Is there a gap in a qubit chain with the moves 001 ↔ 100 and 101 ↔ 110?

Each site of an infinite chain has the states |0⟩, |1⟩, and H = Σhᵢ, where hᵢ acts on 3 consecutive sites as P₁ + P₂ + (1/2)P₃, with orthogonal projectors on
P₁: |001⟩ + |100⟩
P₂: 2|101⟩ − |110⟩
P₃: the span of |000⟩, |010⟩, |011⟩
Bound Δ, the infimum of the positive spectrum over all finite defects and domain walls between zero-energy states.

All bounds are rounded outwards (lower ones down, upper ones up). The percentage width comes from the printed bounds, as does the percentage after “at least”, which is rounded down.

The moves conserve the count N(1). Up to period 3, the repeating pattern on which no term acts is 1.

Upper bounds. H maps a finite defect in such patterns only to other shapes and positions of it, and any positive level among these is at least Δ (z is the Bloch phase per step, tried at ±1). A search of hundreds of defects for low levels gave these examples:
- …111 0 111… only hops, in steps of 1. On it 10H = 15 − 4z − 4z⁻¹. At z = 1 this is 7/10.
- …111 00 111… reaches more than 1000 shapes. Keeping 3, 10, 40, 200, 1000 of them, always adding the narrowest neighbour (widths up to 4, 11, 41, 201, 1001), and minimizing ⟨H²⟩/⟨H⟩, which ignores zero modes, gives Δ ≤ 0.626390, 0.626390, 0.626390, 0.626390, 0.626390, the last at z = −1.

On 4 sites, h₁+h₂ splits the strings on which it acts into connected classes:
0000: 1
0001 0100 (and 2 more with this spectrum): [[2,1], [1,2]]/2, eigenvalues 1/2, 3/2
0011 1001 1010 1100: [[10,5,0,0], [5,10,0,5], [0,0,13,−4], [0,5,−4,7]]/10, characteristic polynomial 80x⁴ − 320x³ + 420x² − 194x + 19, eigenvalues 0.132, 0.748, 1.39, 1.73
0111: 1/2
1011 1101 1110: [[13,−4,0], [−4,10,−4], [0,−4,2]]/10, characteristic polynomial 50x³ − 125x² + 72x − 1, eigenvalues 0.0142, 0.869, 1.62

On 5 sites, h₁+h₂+h₃ has these lowest classes:
00001 00100 10000: [[3,1,0], [1,3,1], [0,1,3]]/2, characteristic polynomial (2x − 3)(4x² − 12x + 7), eigenvalues (3 − √2)/2, 3/2, (3 + √2)/2
00010 01000: [[3,1], [1,3]]/2, eigenvalues 1, 2
00011 01001 01010 01100: [[15,5,0,0], [5,15,0,5], [0,0,18,−4], [0,5,−4,12]]/10, characteristic polynomial 40x⁴ − 240x³ + 510x² − 447x + 133, eigenvalues 0.632, 1.25, 1.89, 2.23
00101 00110 10001 10010 10100 11000: [[18,−4,5,0,0,0], [−4,12,0,5,0,0], [5,0,15,0,5,0], [0,5,0,15,0,5], [0,0,5,0,18,−4], [0,0,0,5,−4,12]]/10, eigenvalues 1/2, 1 (×2), 2 (×2), 5/2
00111 10011 10101 10110 11001 11010 11100: [[10,5,0,0,0,0,0], [5,15,0,0,5,0,0], [0,0,21,−4,−4,0,0], [0,0,−4,15,0,−4,0], [0,5,−4,0,12,0,5], [0,0,0,−4,0,15,−4], [0,0,0,0,5,−4,7]]/10, eigenvalues 0.198, 0.642, 0.954, 1.37, …
01011 01101 01110: [[18,−4,0], [−4,15,−4], [0,−4,7]]/10, characteristic polynomial 100x³ − 400x² + 469x − 149, eigenvalues 0.514, 1.37, 2.12
01111: 1/2
10111 11011 11101 11110: [[13,−4,0,0], [−4,15,−4,0], [0,−4,10,−4], [0,0,−4,2]]/10, characteristic polynomial 100x⁴ − 400x³ + 503x² − 202x + 3, eigenvalues 0.0154, 0.813, 1.23, 1.94

A short certificate, checked exactly, is M = {h₁,h₂} + {h₁,h₃} + ΣᵢΣ_P aᵢ(P) g(P) Pᵢ ≥ 0, where h = Σg(P) P:
projector | g | a₁, a₂, a₃ | g − Σa
P₁ | 1 | −0.4, 0.8, 0.39 | 0.21
P₂ | 1 | 0.2, 0.2, 0.39 | 0.21
P₃ | 1/2 | 0.01, −0.03, 0.31 | 0.21
The anticommutators have total weight 1 at each distance up to 2, as in H², and farther terms commute and have products ≥ 0. So the translates of M add up to at most H² − 0.21H, and Δ ≥ 0.21.

Lower bounds. Let εₘ be the least nonzero level of m consecutive terms with open ends. Terms more than 2 apart commute, so their products are ≥ 0, and ‖h‖ ≤ 1. Squaring the block and adding its translates, as Knabe did, then gives Δ ≥ (mεₘ − 2²)/(m − 2), which no length below makes positive. More flexibly, a semidefinite program makes Σᵢⱼhᵢhⱼ/(m − |i − j|) − γΣhᵢ/m + Y⊗1 − 1⊗Y ≥ 0 on the block, where Y acts on the excited states of m − 1 terms, within each class of strings that they connect. Over all translates Y cancels and only distant products are missing, so H² ≥ γH and Δ ≥ γ.
m | largest matrix | εₘ ≥ | in the class of | unknowns in Y | γ | seconds
3 | 7 | 0.0154 | 10111 | 27 | 0.453 | 0.04
4 | 13 | 0.0155 | 101111 | 86 | 0.610 | 0.06
5 | 24 | 0.0155 | 1011111 | 290 | 0.626389 | 0.1
6 | 46 | 0.0155 | 10111111 | – | not run | 0.02
7 | 86 | 0.0155 | 101111111 | – | not run | 0.03
8 | 166 | 0.0155 | 1011111111 | – | not run | 0.06
9 | 314 | 0.0155 | 10111111111 | – | not run | 0.2

What mattered at m = 5. Each version of that inequality is limited by a worst block state (uncertified), whose products at distance 0, 1, … add up to about the best γ, in units of its energy. With Y = 0 it has ≈0, <1, 3, 46, 51% of its energy on successive terms, whereas Y forces equal shares.
version | % of its energy in the leading parts of h | products by distance | γ
Y = 0 | P₂: 53, P₃: 47 | 0.766, −1.022, 0.120, ≈0, ≈0 | none
no products beyond distance 2 | P₃: 81, P₂: 19 | 0.593, −0.050, −0.083 | 0.459
full | P₃: 82, P₂: 18 | 0.588, −0.017, −0.095, 0.140, 0.011 | 0.626389

So 0.626389 ≤ Δ ≤ 0.626390, a width of under 0.001% of the upper bound. The level ε₉ ≤ 0.0156, with ≈0, ≈0, ≈0, ≈0, ≈0, <1, 4, 42, 54% of its energy on successive terms, lies at least 97% below Δ: the ends put it inside the bulk gap.